Counting the bound states of a Hulthén potential with exponential terms

(a) A particle in three dimensions has H = −∇² + V with V = −4/(e^r − 1) + 4e^(−2r) (ħ²/2m = 1). How many levels E₀ < E₁ < … lie below the continuum among s states? Also enclose the highest of them.
(b) As in (a), with V = −4/(e^r − 1) + 6e^(−2r).
(c) As in (a), with V = −4/(e^r − 1) + 10e^(−2r).

Bounds are rounded outwards (lower ones down, upper ones up). Gaps and percentages come from the rounded numbers as printed.

(a) All levels below are those among s states. On u = rψ, with u(0) = 0, H acts as −u″ + Vu. Put z = 1 − e^(−r) ∈ (0, 1), so that z′ = 1 − z and V = −4/z + 8 − 8z + 4z². The continuum starts at 0, which is also the min–max value of any level that doesn't exist.

The Hulthén potential V₀ = −4/z has levels eₙ = −(4 + (n + 1)²)²/(2n + 2)² while (n + 1)² < 4, and a continuum from −4. Since
  V − V₀ − 4 = 4 − 8z + 4z² = 4(1 − z)² ≥ 0
min–max gives E₁ ≥ −4 + 4 = 0. So there is at most one level among s states.

The state u = z e^(−ar) has ⟨zⁿ⁺¹⟩/⟨zⁿ⟩ = (n + 3)/(2a + n + 3), and kinetic energy a(a + 1). So ⟨H⟩ = a(a + 1) − 4(a + 1) + 8 − 24/(2a + 3) + 24/((a + 2)(2a + 3)), which has a minimum near a = 1.14, and a = 6/5 gives E₀ ≤ 66/25 − 44/5 + 8 − 40/9 + 25/18 = −547/450 < −1.215. That is below 0, so the count among s states is exactly one.

For real W(r), integrating ‖u′ + Wu‖² by parts gives H = A†A + U, with A = d/dr + W and U = V + W′ − W² (it is enough to treat u that vanish near r = 0). As A†A ≥ 0, E₀ ≥ inf U, and a number lies under U if the difference can be written with no negative term. With W = a/z + b + kz, U = −(a² + a)/z² + (−2ab + a − 4)/z − 2ak − b² + k + 8 − (2bk + k + 8)z + (4 − k²)z², and inf U is largest near a = −0.974, b = 2.31 and k = −0.400. For W = −29/(30z) + 23/10 − 2z/5,
  W′ = 29/(30z²) − 29/(30z) − 2/5 + 2z/5 and W² = 841/(900z²) − 667/(150z) + 1819/300 − 46z/25 + 4z²/25
  U = 29/(900z²) − 13/(25z) + 461/300 − 144z/25 + 96z²/25
  z²(U + 329/250) = 29/900 − 13z/25 + 4279z²/1500 − 144z³/25 + 96z⁴/25 = (z − 3/5)²[(96/25)(z − 3/20)² + 11/7500] + 83/140625 + z/6250 ≥ 0
so E₀ ≥ −329/250 = −1.316.

So −1.316 ≤ E₀ ≤ −1.215, a gap of 8.3% of its binding energy. Numerically (uncertified) E₀ ≈ −1.2236. On the same scale the lower bound misses it by 7.6%, and the upper by 0.70%.

(b) Put z = 1 − e^(−r) ∈ (0, 1), so that z′ = 1 − z and V = −4/z + 10 − 12z + 6z².

The Hulthén potential V₀ = −4/z has levels eₙ = −(4 + (n + 1)²)²/(2n + 2)² while (n + 1)² < 4, and a continuum from −4. Since
  V − V₀ − 4 = 6 − 12z + 6z² = 6(1 − z)² ≥ 0
min–max gives E₁ ≥ −4 + 4 = 0. So there is at most one level among s states.

The state u = z e^(−ar) has ⟨zⁿ⁺¹⟩/⟨zⁿ⟩ = (n + 3)/(2a + n + 3), and kinetic energy a(a + 1). So ⟨H⟩ = a(a + 1) − 4(a + 1) + 10 − 36/(2a + 3) + 36/((a + 2)(2a + 3)), which has a minimum near a = 0.927, and a = 1 gives E₀ ≤ 2 − 8 + 10 − 36/5 + 12/5 = −4/5 = −0.8. That is below 0, so the count among s states is exactly one.

With W = a/z + b + kz, U = −(a² + a)/z² + (−2ab + a − 4)/z − 2ak − b² + k + 10 − (2bk + k + 12)z + (6 − k²)z², and inf U is largest near a = −0.948, b = 2.16 and k = −0.525. For W = −19/(20z) + 11/5 − 3z/5,
  W′ = 19/(20z²) − 19/(20z) − 3/5 + 3z/5 and W² = 361/(400z²) − 209/(50z) + 299/50 − 66z/25 + 9z²/25
  U = 19/(400z²) − 77/(100z) + 171/50 − 219z/25 + 141z²/25
  z²(U + 97/100) = 19/400 − 77z/100 + 439z²/100 − 219z³/25 + 141z⁴/25 = (141/25)(z² − 73z/94 + 1/12)² + (6/125)(z − 5/12)² + 3z²/5875 ≥ 0
so E₀ ≥ −97/100 = −0.97.

So −0.970 ≤ E₀ ≤ −0.800, a gap of 21% of its binding energy. Numerically (uncertified) E₀ ≈ −0.8145. On the same scale the lower bound misses it by 19%, and the upper by 1.8%.

(c) Put z = 1 − e^(−r) ∈ (0, 1), so that z′ = 1 − z and V = −4/z + 14 − 20z + 10z².

The Hulthén potential V₀ = −4/z has levels eₙ = −(4 + (n + 1)²)²/(2n + 2)² while (n + 1)² < 4, and a continuum from −4. Since
  V − V₀ − 4 = 10 − 20z + 10z² = 10(1 − z)² ≥ 0
min–max gives E₁ ≥ −4 + 4 = 0. So there is at most one level among s states.

The state u = z e^(−ar) has ⟨zⁿ⁺¹⟩/⟨zⁿ⟩ = (n + 3)/(2a + n + 3), and kinetic energy a(a + 1). So ⟨H⟩ = a(a + 1) − 4(a + 1) + 14 − 60/(2a + 3) + 60/((a + 2)(2a + 3)), which has a minimum near a = 0.447, and a = 1/2 gives E₀ ≤ 3/4 − 6 + 14 − 15 + 6 = −1/4 = −0.25. That is below 0, so the count among s states is exactly one.

With W = a/z + b, U = −(a² + a)/z² + (−2ab + a − 4)/z + 14 − b² − 20z + 10z², and inf U is largest near a = −0.763 and b = 1.36. For W = 29/20 − 4/(5z),
  W′ = 4/(5z²) − 4/(5z) and W² = 16/(25z²) − 58/(25z) + 841/400
  U = 4/(25z²) − 62/(25z) + 4759/400 − 20z + 10z²
  z²(U + 3/5) = 4/25 − 62z/25 + 4999z²/400 − 20z³ + 10z⁴ = 10(z² − z + 1/8)² + z(1/50 − z/400) + 3/800 ≥ 0
so E₀ ≥ −3/5 = −0.6.

So −0.600 ≤ E₀ ≤ −0.250, a gap of 133% of its binding energy. Numerically (uncertified) E₀ ≈ −0.2639. On the same scale the lower bound misses it by 127%, and the upper by 5.3%.